A one-dimensional cluster A₃BC with contact forces

The real line holds three bosons A of mass 1, one particle B of mass 2 and one particle C of mass 4. H = Σpᵢ²/2mᵢ + Σgᵢⱼδ(xᵢ − xⱼ) over ten pairs (ħ = 1), where g(AA) = −2, g(AB) = −2, g(AC) = −1 and g(BC) = 0. Is A₃BC stable, and where is the bottom E of its spectrum?

Decimal bounds, including those on the margin of stability, are rounded outwards (lower ones down, upper ones up). Percentages come from the printed bounds.

A pair of reduced mass μ has the cusp exp(−κ|x|), with κ = −μg: κ(AA) = 2 × 1/2 = 1, κ(AB) = 2 × 2/3 = 4/3, κ(AC) = 1 × 4/5 = 4/5 and κ(BC) = 0 × 4/3 = 0. So A₂ is bound at −½ × 1 × 2 = −1, AB is bound at −½ × 4/3 × 2 = −4/3 and AC is bound at −½ × 4/5 × 1 = −2/5.

Hall–Post: the internal kinetic energy is the sum of the pairs' relative ones with weights (mᵢ + mⱼ)/9, and each weight divides that pair's energy. That gives E ≥ −3 × 1/(2/9) − 3 × (4/3)/(1/3) − 3 × (2/5)/(5/9) = −1383/50 = −27.6600.

Barta: E is at least the least Hψ/ψ of any positive ψ. The product ψ of the ten cusps cancels every δ, and decays in each gap at the rate a = Σκ of the pairs spanning it. With vᵢ = −∂ᵢ ln ψ/mᵢ, the ten orderings up to reflection have
ordering | a | v | Hψ/ψ = −Σ½mv² | probability
AAABC | 62/15, 94/15, 32/5, 12/5 | −62/15, −32/15, −2/15, 2, 3/5 | −1166/75 | 0.1019
AAACB | 62/15, 94/15, 32/5, 4 | −62/15, −32/15, −2/15, 3/5, 2 | −1166/75 | 0.0611
AABAC | 62/15, 94/15, 74/15, 12/5 | −62/15, −32/15, 2/3, 38/15, 3/5 | −3418/225 | 0.1322
AABCA | 62/15, 94/15, 74/15, 62/15 | −62/15, −32/15, 2/3, 1/5, 62/15 | −4474/225 | 0.0768
AACAB | 62/15, 94/15, 82/15, 4 | −62/15, −32/15, 1/5, 22/15, 2 | −1198/75 | 0.0716
AACBA | 62/15, 94/15, 82/15, 62/15 | −62/15, −32/15, 1/5, 2/3, 62/15 | −4474/225 | 0.0693
ABAAC | 62/15, 82/15, 74/15, 12/5 | −62/15, −2/3, 8/15, 38/15, 3/5 | −2938/225 | 0.1516
ABACA | 62/15, 82/15, 74/15, 62/15 | −62/15, −2/3, 8/15, 1/5, 62/15 | −3994/225 | 0.0880
ACAAB | 62/15, 74/15, 82/15, 4 | −62/15, −1/5, −8/15, 22/15, 2 | −346/25 | 0.0909
BAAAC | 4, 82/15, 74/15, 12/5 | −2, −22/15, 8/15, 38/15, 3/5 | −686/75 | 0.1566
The least value, in AABCA and AACBA, proves E ≥ −4474/225 ≥ −19.8845. The probabilities go as 1/Πa, and averaging with their unrounded values gives E ≤ −14.8230.

The v need not be a gradient. Squaring ∂ᵢ + mᵢvᵢ proves E ≥ −max Σ½mv² whenever the separation speeds of two neighbours, before and after their exchange, add up to at least −2g: 4 for AA, 4 for AB, 2 for AC and 0 for BC. The optimum rounds to this, with v reversed and negated in mirror images.
ordering | v | Σ½mv²
AAABC | −4.18, −2.18, −0.18, 1.83, 0.72 | 15.5143
AAACB | −4.18, −2.18, −0.18, 0.72, 1.83 | 15.5143
AABAC | −4.19, −2.19, 0.15, 2.14, 0.99 | 15.4486
AABCA | −3.86, −1.86, 0.64, 0.25, 3.4 | 15.4942
AACAB | −3.96, −1.96, 0.06, 1.16, 2.25 | 15.5041
AACBA | −3.8, −1.8, 0.22, 0.61, 3.52 | 15.5041
ABAAC | −4.14, −1.4, 0.26, 2.26, 1.1 | 15.5374
ABACA | −3.85, −1.03, 0.47, 0.45, 3.61 | 15.50365
ACAAB | −3.73, −0.57, −0.59, 1.41, 2.59 | 15.48245
BAAAC | −2.91, −1.65, 0.35, 2.35, 1.19 | 15.48405
In AABCA, for instance, AA has 2 × 2 = 4, AB has 2.5 + 1.5 = 4 with ABACA, BC has −0.39 + 0.39 = 0 with AACBA and CA has 3.15 − 1.15 = 2 with AABAC. Hence E ≥ −15.5374.

For an upper bound, let the rate in a gap depend freely on the two groups that it separates: a = 3.9 for A–A₂BC, 4.7 for B–A₃C, 3.5 for C–A₃B, 6.1 for A₂–ABC, 6 for AB–A₂C, 5.6 for AC–A₂B and 6.6 for BC–A₃.
ordering | probability | v | Σ½mv² | contacts Σga
AAABC | 0.1005 | −3.9, −2.2, −0.5, 1.55, 0.875 | 14.08 | −7.8 − 12.2 − 13.2 = −33.2
AAACB | 0.0749 | −3.9, −2.2, −0.5, 0.475, 2.35 | 16.12 | −7.8 − 12.2 − 6.6 = −26.6
AABAC | 0.1185 | −3.9, −2.2, 0.25, 2.1, 0.875 | 13.82 | −7.8 − 12.2 − 11.2 − 3.5 = −34.7
AABCA | 0.1063 | −3.9, −2.2, 0.25, 0.425, 3.9 | 18.05 | −7.8 − 12.2 − 3.9 = −23.9
AACAB | 0.0823 | −3.9, −2.2, 0.025, 1.3, 2.35 | 16.39 | −7.8 − 6.1 − 6 − 9.4 = −29.3
AACBA | 0.0992 | −3.9, −2.2, 0.025, 1.05, 3.9 | 18.73 | −7.8 − 6.1 − 7.8 = −21.7
ABAAC | 0.1205 | −3.9, −1.05, 0.4, 2.1, 0.875 | 12.52 | −7.8 − 12 − 11.2 − 3.5 = −34.5
ABACA | 0.1081 | −3.9, −1.05, 0.4, 0.425, 3.9 | 16.75 | −7.8 − 12 − 5.6 − 3.9 = −29.3
ACAAB | 0.0897 | −3.9, −0.425, −0.4, 1.3, 2.35 | 14.41 | −3.9 − 5.6 − 12 − 9.4 = −30.9
BAAAC | 0.1000 | −2.35, −1.3, 0.4, 2.1, 0.875 | 10.18 | −9.4 − 12 − 11.2 − 3.5 = −36.1
The unrounded entries give E ≤ −15.2309, and sums of 3, 8 and 24 such functions, with identical particles told apart and then symmetrized, give −15.2951, −15.3281 and −15.3448 (4.1 s).

Against E ≤ −15.3448, relative gaps are 80% for Hall–Post, 30% for Barta and 1.0% for the unrounded v, whose bound is −15.4986 (30 ms). Uncertified, the optimum's multipliers (and the trial state) give probability 0.107 (0.115) to AABAC, 0.121 (0.113) to ABACA and 0.099 (0.112) to ABAAC, the trial state's three likeliest orderings, while ⟨δ⟩ is 1.97 (1.95) for AA, 2.23 (2.22) for AB, 1.94 (1.89) for AC and 1.68 (1.81) for BC.

The same bound on the fragments gives thresholds of at least −11.6649 for C + A₃B, at least −7.0096 for B + A₃C, at least −6.8202 for A + A₂BC, at least −5.2890 for AC + A₂B, −4 for BC + A₃, at least −3.7354 for AB + A₂C and at least −2.9838 for A₂ + ABC. So A₃BC is stable, by at least 3.6799, or about 24% of |E|.